Three different atoms in a one-dimensional trap

Atoms A, B and C of masses 6, 1 and 4 move on a continuous line, each in a harmonic trap with ħ = ω = 1. Pairs repel by gδ(x − x′), with g(AB) = 0, g(AC) = 10 and g(BC) = 0.5. E is the lowest level of even parity of the internal motion, without the centre of mass's ½.

Bounds are rounded outwards (lower ones down, upper ones up). Gaps come from the printed numbers.

In mass-scaled coordinates this is a plane oscillator, where a pair of reduced mass μ makes a δ line of strength γ = g√μ: 10√(12/5) = 15.492 for AC and 0.5√(4/5) = 0.44721 for BC. Each ordering fills a wedge of angle φ, with cos²φ = (6/7) × (12/5)/6² = 2/35 (76.17°) for BAC, cos²φ = (6/7) × (4/5)/1² = 24/35 (34.10°) for ABC and cos²φ = (12/5) × (4/5)/4² = 3/25 (69.73°) for ACB. Free levels are 1, 3, 3, 3, 5, 5, 5, 5, …, and hard cores on all three pairs give 1 + 180°/76.17° in BAC, so 1 ≤ E ≤ 3.364.

In the free state with (0, 0) quanta along and across AB, √π V = 15.492 + 0.44721 ≈ 15.939, so first order estimates 1 + 15.939/√π = 9.993, beyond even the hard-core value.

Weinstein weakens each line by letting it act on only n Hermite modes. With G their free resolvent, each negative eigenvalue of 1/γ + G(ε) is a level lifted above ε. Take ε = 2.05 and the mode exp(−x²/2), which leaves 1.55 for the motion across. On one line G = Γ(−0.525)/2Γ(−0.025) = 0.0437. Between lines √π G = Σⱼ C(2j, j) 4⁻ʲ cos²ʲφ/(2j + 1 − ε):
AC and BC: −1/1.05 + (3/50)/0.95 + (27/5000)/2.95 + 0.000540/4.95 + 5.67×10⁻⁵/6.95 + …, so the whole series gives G = −0.5006.
On AC and BC, 1/γ + G = [[0.0645 + 0.0437, −0.5006], [−0.5006, 2.2361 + 0.0437]], with eigenvalues −0.0016 and 2.39. Of one free level under 2.05, none can stay, so E ≥ 2.05. At 2.1, [[0.151, −0.474], [−0.474, 2.323]] lifts zero of one, too few.

Rayleigh–Ritz with polynomials in each wedge's polar coordinates gives upper bounds. Gaps are relative to the shift from 1, about 1.11.
n | trial functions | lower | upper | gap | time
1 | 7 | 2.051 | 2.121 | 6.3% | 40 ms
2 | 19 | 2.1039 | 2.1124 | 0.77% | 50 ms
4 | 61 | 2.1101 | 2.1121 | 0.18% | 80 ms
8 | 127 | 2.11146 | 2.11200 | 0.049% | 0.096 s
16 | 271 | 2.11182 | 2.11200 | 0.016% | 0.16 s
32 | 433 | 2.111935 | 2.111992 | 0.0051% | 0.35 s
So 2.111935 ≤ E ≤ 2.111992. Eight modes give 1.212 without AC (whose trial ⟨V⟩ is 0.065) and 1.929 without BC (whose trial ⟨V⟩ is 0.146).

The same methods enclose the other low levels of this symmetry.
level | free | bounds (lower at n = 8) | all cores hard
second | 3 | [3.076589, 3.076598] | 1 + 180°/69.73° ≈ 3.581 in ACB
third | 3 | [3.958330, 3.958331] | 3 + 180°/76.17° ≈ 5.363 in BAC
fourth | 3 | [4.0639, 4.0653] | 3 + 180°/69.73° ≈ 5.581 in ACB
fifth | 5 | [5.061376, 5.061389] | 1 + 360°/76.17° ≈ 5.726 in BAC
sixth | 5 | [5.137525, 5.137533] | 1 + 360°/69.73° ≈ 6.163 in ACB

Scaling all couplings:
g(AC), g(BC) | lower at n = 16 | upper
1, 0.05 | 1.5365451 | 1.5365538
5, 0.25 | 1.965545 | 1.965634
20, 1 | 2.26149 | 2.26177
100, 5 | 2.53186 | 2.53222